Random springs in a harmonic triangular lattice: the zero-point energy

Atoms of mass 1 (A) and 2 (B) on an infinite triangular lattice with A atoms on one sublattice and B atoms on the other two move in two dimensions. A spring along the unit vector d costs ½K(d·(x_i − x_j))², with K = 1 to first neighbours (3 springs per atom). Independently, with probability 2/3, each spring has its stiffness multiplied by 4.
Bound the quantum ground-state energy per atom, e, with ħ = 1.

Bounds and ranges, including those in percent, are rounded outwards (lower ends down, upper ends up). Gaps and other percentages come from the printed bounds.

Let ξ = 1 or 4 be the factor on a spring's stiffness, so that ξ_k = ⟨ξᵏ⟩ = 3, 11, 43, 171. With D the force-constant matrix in mass-weighted coordinates, e = ½ tr √D per atom. This is 1.32126 to 1.32145 if every ξ = 1, and 2.64253 to 2.64289 if every ξ = 4. It is jointly concave in the ξ's and, as a trace norm, jointly convex in their square roots. By Jensen's inequality, the uniform crystal with ξ = 3 gives e ≤ 2.2889, and that with ξ = 25/9 = ⟨√ξ⟩² gives e ≥ 2.2021. The latter is also the energy of two pure domains, up to rounding.

At most μ₀ = 2 modes per atom can have ω > 0. The moments μ_k = tr Dᵏ per atom are sums over closed walks on the springs. Staying on one has the weight K(1/m_i + 1/m_j), and stepping to another at the same atom ±K/m times the cosine of their angle. Using one spring j times brings a factor ξ_j:
μ₁ = 4ξ₁ = 12
μ₂ = (11/2)ξ₂ + 6ξ₁² = 229/2
μ₃ = (31/4)ξ₃ + (51/2)ξ₁ξ₂ + (43/8)ξ₁³ = 10559/8
μ₄ = (89/8)ξ₄ + 49ξ₁ξ₃ + (431/16)ξ₂² + (419/8)ξ₁²ξ₂ − (7/16)ξ₁⁴ = 33265/2

Now 2e sums ω over the modes, and μ_k sums ω²ᵏ. By Hölder's inequality, e ≤ ½√(μ₀μ₁) ≤ 2.4495 and e ≥ ½√(μ₁³/μ₂) ≥ 1.9424. Polynomials that are nonnegative for ω ≥ 0 and have no odd power beyond ω, summed over the modes, do better:
(ω − 1.5)²(ω − 3.5)²(ω² + 10ω + 30.25) = ω⁶ − 34.25ω⁴ + 576.4375ω² − 1312.5ω + 833.765625 ≥ 0, so 2625e ≤ 833.765625μ₀ + 576.4375μ₁ − 34.25μ₂ + μ₃, or e ≤ 2.2793.
ω(ω − 2)²(ω − 4)²(11ω³ + 132ω² + 556ω + 864) = 11ω⁸ − 456ω⁶ + 6576ω⁴ − 47360ω² + 55296ω ≥ 0, so 110592e ≥ 47360μ₁ − 6576μ₂ + 456μ₃ − 11μ₄, or e ≥ 2.1183.

Such polynomials with n double roots need the moments up to μ_2n, and the best roots are Gauss nodes. The moments are exact, from an expansion in the fluctuations of ξ with the listed number of terms.
n | μ_2n/μ_(2n−1) | terms | e ≥ | e ≤ | gap/upper bound | seconds from n − 1 to n
2 | 12.6 | 1977 | 2.151 | 2.279 | 5.6% | 0.006
3 | 13.6 | 22315 | 2.202 | 2.254 | 2.3% | 0.03
4 | 14.1 | 233480 | 2.2221 | 2.2469 | 1.1% | 0.6
5 | 14.4 | 2354998 | 2.2298 | 2.2441 | 0.64% | 8
In all, 2.2298 ≤ e ≤ 2.2441.

The random mixture lies 1.2% to 2.0% above two pure domains. At other probabilities, with n = 4 or the domains for the lower bound:
probability | μ₁ | μ₂ | e ≥ | e ≤ | excess over domains
0.1 | 5.2 | 23.89 | 1.4533 (domains) | 1.4753 | at most 1.6%
0.25 | 7 | 44.5 | 1.658 | 1.691 | 0.3% to 2.4%
0.5 | 10 | 84.25 | 2.0028 | 2.0315 | 1.0% to 2.6%
0.75 | 13 | 130.75 | 2.3282 | 2.3508 | 0.6% to 1.7%
0.9 | 14.8 | 161.89 | 2.5125 | 2.5314 | 0.06% to 0.84%